Landau levels with both Rashba and Dresselhaus coupling

An electron in the continuum plane has H = ½π² + (σ_xπ_y − σ_yπ_x) + ½(σ_xπ_x − σ_yπ_y) + 0.25σ_z, with π = p + 0.25(−y, x) for a field B = 0.5, Pauli matrices σ and ħ = m = e = 1. With n the Landau index, the parity (−1)ⁿσ_z is conserved. Enclose E, the third Landau level of parity +1.

Bounds, including intermediate ones, are rounded outwards (lower ones down, upper ones up). Relative gaps come from the printed numbers.

The state (n, σ_z) has energy ½(n + ½) + 0.25σ_z. The Rashba term joins (n, ↑) to (n + 1, ↓), with the squared element 2·0.5·1²(n + 1) = (n + 1). The Dresselhaus term joins (n, ↓) to (n + 1, ↑), with 0.25(n + 1). The sector is a chain with energies aᵢ and bonds bᵢ from i to i + 1:
i | n, spin | aᵢ | bᵢ²
0 | 0, ↑ | 0.5 | 1
1 | 1, ↓ | 0.5 | 0.5
2 | 2, ↑ | 1.5 | 3
3 | 3, ↓ | 1.5 | 1
4 | 4, ↑ | 2.5 | 5
5 | 5, ↓ | 2.5 | 1.5
6 | 6, ↑ | 3.5 | 7
7 | 7, ↓ | 3.5 | 2
8 | 8, ↑ | 4.5 | 9
9 | 9, ↓ | 4.5 | 2.5
10 | 10, ↑ | 5.5 | 11
11 | 11, ↓ | 5.5 | 3
12 | 12, ↑ | 6.5 | 13
13 | 13, ↓ | 6.5 | 3.5

Cutting the chain gives upper bounds. For lower bounds, Cauchy–Schwarz trades each bond b of the tail for shifts −w and −b²/w of its two sites. If the tail then stays above ε, there are at most as many levels below ε as negative pivots dᵢ = aᵢ − ε − bᵢ²/dᵢ₊₁.

Keep 6 sites, with w alternating between 1.2 and 2.6 from b₅ on. Site 6 becomes 3.5 − 2.6 − 1.5/1.2 ≥ −0.35, and site 7 becomes 3.5 − 1.2 − 7/2.6 ≥ −0.40. Every two sites these rise by 0.58 and 0.23. At ε = −0.40:
  d₅ = 2.9 − 1.2 ≈ 1.70
  d₄ = 2.9 − 5/1.70 ≈ −0.0412
  d₃ = 1.9 + 1/0.0412 ≈ 26.2
  d₂ = 1.9 − 3/26.2 ≈ 1.785
  d₁ = 0.9 − 0.5/1.785 ≈ 0.620
  d₀ = 0.9 − 1/0.620 ≈ −0.71
With two negative pivots, E ≥ −0.40. The plain cut at ε = 0.51 has
  d₅ = 1.99
  d₄ = 1.99 − 5/1.99 ≈ −0.522563
  d₃ = 0.99 + 1/0.522563 ≈ 2.9036
  d₂ = 0.99 − 3/2.9036 ≈ −0.0432
  d₁ = −0.01 + 0.5/0.0432 ≈ 11.6
  d₀ = −0.01 − 1/11.6 ≈ −0.096
With three negative pivots, E ≤ 0.51.

Keep 12 sites, with w alternating between 0.73 and 2.3 from b₁₁ on. Site 12 becomes 6.5 − 2.3 − 3/0.73 ≥ 0.0904, and site 13 becomes 6.5 − 0.73 − 13/2.3 ≥ 0.1178. Every two sites these rise by 0.32 and 0.13. At ε = −0.0018:
  d₁₁ = 5.5018 − 0.73 ≈ 4.7718
  d₁₀ = 5.5018 − 11/4.7718 ≈ 3.19659023
  d₉ = 4.5018 − 2.5/3.19659023 ≈ 3.71971665
  d₈ = 4.5018 − 9/3.71971665 ≈ 2.08226087
  d₇ = 3.5018 − 2/2.08226087 ≈ 2.54130555
  d₆ = 3.5018 − 7/2.54130555 ≈ 0.74731029
  d₅ = 2.5018 − 1.5/0.74731029 ≈ 0.4946016
  d₄ = 2.5018 − 5/0.4946016 ≈ −7.60735
  d₃ = 1.5018 + 1/7.60735 ≈ 1.633252
  d₂ = 1.5018 − 3/1.633252 ≈ −0.335026
  d₁ = 0.5018 + 0.5/0.335026 ≈ 1.99422
  d₀ = 0.5018 − 1/1.99422 ≈ 0.00035
With two negative pivots, E ≥ −0.0018. The plain cut at ε = 0.0016 has
  d₁₁ = 5.4984
  d₁₀ = 5.4984 − 11/5.4984 ≈ 3.497818013
  d₉ = 4.4984 − 2.5/3.497818013 ≈ 3.783668704
  d₈ = 4.4984 − 9/3.783668704 ≈ 2.11975623
  d₇ = 3.4984 − 2/2.11975623 ≈ 2.55489528
  d₆ = 3.4984 − 7/2.55489528 ≈ 0.75856168
  d₅ = 2.4984 − 1.5/0.75856168 ≈ 0.52097346
  d₄ = 2.4984 − 5/0.52097346 ≈ −7.099018
  d₃ = 1.4984 + 1/7.099018 ≈ 1.6392646
  d₂ = 1.4984 − 3/1.6392646 ≈ −0.331689
  d₁ = 0.4984 + 0.5/0.331689 ≈ 2.005836
  d₀ = 0.4984 − 1/2.005836 ≈ −0.00015
With three negative pivots, E ≤ 0.0016.

In exact arithmetic, with gaps relative to the cyclotron energy 0.5:
sites | first w | lower | upper | relative gap | seconds
3 | 2.1 | −0.8 | 2.1 | 5.8 | 0.02
4 | 0.95 | −0.8 | 1.6 | 4.8 | 0.03
5 | 2.6 | −0.6 | 1.5 | 4.2 | 0.03
6 | 1.2 | −0.40 | 0.51 | 1.8 | 0.03
8 | 1.1 | −0.04 | 0.14 | 0.36 | 0.03
10 | 0.82 | −0.004 | 0.027 | 0.062 | 0.04
12 | 0.73 | −0.0018 | 0.0016 | 0.0068 | 0.04
15 | 2.2 | −0.001588 | −0.001520 | 1.4e-4 | 0.04
18 | 0.62 | −0.00158648 | −0.00158625 | 4.6e-7 | 0.04
22 | 0.61 | −0.00158647074 | −0.00158647066 | 1.6e-10 | 0.04

The eigenstate's weights on sites 0 to 11 are about 0.1295, 0.0326, 0.1451, 0.1631, 0.0028, 0.0577, 0.1548, 0.1677, 0.0772, 0.0501, 0.0122 and 0.0058, with the rest further along (uncertified). The unrounded weights of all sites give ⟨σ_z⟩ ≈ 0.045.

The first three levels of each parity:
parity | level | lower | upper
+1 | 1 | −0.90241 | −0.90240
+1 | 2 | −0.46198 | −0.46197
+1 | 3 | −0.00159 | −0.00158
−1 | 1 | −0.89290 | −0.89289
−1 | 2 | −0.40701 | −0.40700
−1 | 3 | 0.03297 | 0.03298
The ground level has parity +1, and the first gap lies between 0.00950 and 0.00952, against 0.5 without spin–orbit coupling.